Closed-walk bounds for the Kitaev model on a 3/8-depleted square lattice, K = (1, 1, 1)

Spins 1/2, with their three Pauli matrices Γ, sit on an infinite square lattice with 3/8 of its sites removed. Its 2D cell has five sites (A1, A2, B1, B2, C), and A2(1,0) is A2 shifted by (1,0) cells. Each cell's six bonds form three symmetry classes:
class 1, K₁ = 1: A1–A2, A1–A2(1,0) (making chains)
class 2, K₂ = 1: B1–C, B2–C(0,−1) (making three-site paths)
class 3, K₃ = 1: A1–B2, A2–B1 (making dimers)
A site uses a different Γ for each of its bonds in H = Σ K ΓᵢΓⱼ. Bound the ground-state energy per site, e, without assuming a flux sector.

Bounds are rounded outwards (lower ones down, upper ones up), and any percentage after “over” down. Gaps come from the printed bounds.

Kitaev's mapping turns H into free Majorana fermions with conserved bond signs uᵢⱼ = −uⱼᵢ = ±1. For the best signs, e = −⟨|ε|⟩/2, averaged over the eigenvalues ε of Mᵢⱼ = iKuᵢⱼ. Row sums show |ε| ≤ 3. The moments μₙ = ⟨εⁿ⟩ count closed walks, and odd loops cancel against their reverses. Let w₁, w₂ be the mean product of iu around these loops, from −1 (π flux) to 1:
w₁: A1–A2–B1–C–B2(0,1)–A1(0,1)–A2(1,1)–A1(1,1)–B2(1,1)–C(1,0)–B1(1,0)–A2(1,0), one dodecagon a cell
w₂: A1–A2–B1–C–B2(0,1)–A1(0,1)–A2(1,1)–A1(1,1)–A2(2,1)–A1(2,1)–B2(2,1)–C(2,0)–B1(2,0)–A2(2,0)–A1(1,0)–A2(1,0), one 16-site loop a cell
With ΣK² = 3 at A1, 2 at B1 and 2 at C,
  μ₂ = 12/5
  μ₄ = 48/5
  μ₆ = 228/5
  μ₈ = 1184/5
  μ₁₀ = 6472/5
  μ₁₂ = 36504/5 + (24/5)w₁
  μ₁₄ = 210124/5 + (504/5)w₁
  μ₁₆ = 245312 + 1312w₁ + (32/5)w₂

Cauchy–Schwarz gives e ≥ −√μ₂/2 ≥ −0.7746. An even polynomial that touches t = |ε| from above at 1 and 2 uses more:
  44 + 75t² − 12t⁴ + t⁶ − 108t = (t − 1)²(t − 2)²(11 + 6t + t²) ≥ 0.
Averaging gives 108⟨|ε|⟩ ≤ 772/5 for any flux. So e ≥ −193/270 > −0.7149.

For a trial sector, take u = 1 along each bond as listed, but −1 on A1(0,1)–A2(0,1), repeated by (1,2) and (1,0). Then w₁ = −1 and w₂ = 1, and this sector has μ₄ = 48/5 and μ₆ = 228/5. Hölder's inequality gives e ≤ −√(μ₂³/μ₄)/2 ≤ −0.6000, and polynomials under |ε| of degree 8, 12, 16, 20 and 60 give −0.6551, −0.6712, −0.6791, −0.6824 and −0.6886. An uncertified band sum is −0.6891.

Any even polynomial above |ε| on [0, 3] bounds e from below once every loop is given its worst flux. A linear program picks one of each degree, and Sturm's theorem checks it. The last two columns describe the uncertified optimum, and like the gap they use the loop relations.
degree | loop types | e ≥ | with loop relations | relative gap to −0.6886 | touches at t | w₁, w₂
2 | 0 | −0.7746 | −0.7746 | 12% | 1.5 | –
4 | 0 | −0.7412 | −0.7412 | 7.6% | 1.3, 3.0 | –
6 | 0 | −0.7108 | −0.7108 | 3.2% | 1.0, 2.2 | –
8 | 0 | −0.7058 | −0.7058 | 2.5% | 0.9, 2.1, 3.0 | –
10 | 0 | −0.6964 | −0.6964 | 1.1% | 0.6, 1.7, 2.4 | –
12 | 1 | −0.6952 | −0.6952 | 0.96% | 0.6, 1.6, 2.4, 3.0 | −1
14 | 1 | −0.6931 | −0.6931 | 0.65% | 0.5, 1.4, 2.0, 2.4 | −1
16 | 2 | −0.6927 | −0.6926 | 0.58% | 0.5, 1.4, 1.9, 2.4, 3.0 | −1, 1
18 | 2 | −0.6915 | −0.6914 | 0.41% | 0.4, 1.1, 1.7, 2.2, 2.5 | −1, 1
20 | 3 | −0.6914 | −0.6911 | 0.36% | 0.4, 1.1, 1.7, 2.2, 2.5, 3.0 | −1, 1
Two loops of type 1 merge into one of type 2, whose sign is their product. That relation requires −2w₁ − w₂ ≤ 1. Without the relations, the optimum at degree 16 has w₁ = −1 and w₂ = −1, which makes the left side 3.

The best lower bound is the table's entry for degree 20 with loop relations, from a separate polynomial that isn't printed. So −0.6911 ≤ e ≤ −0.6886. At degree 20 with the loop relations, w₁ ≥ 0.45 would force e ≥ −0.6885, so over 27% of those dodecagons have π flux. The 0.0025 between the bounds is too wide for this energy argument to fix the sign of w₁ or w₂.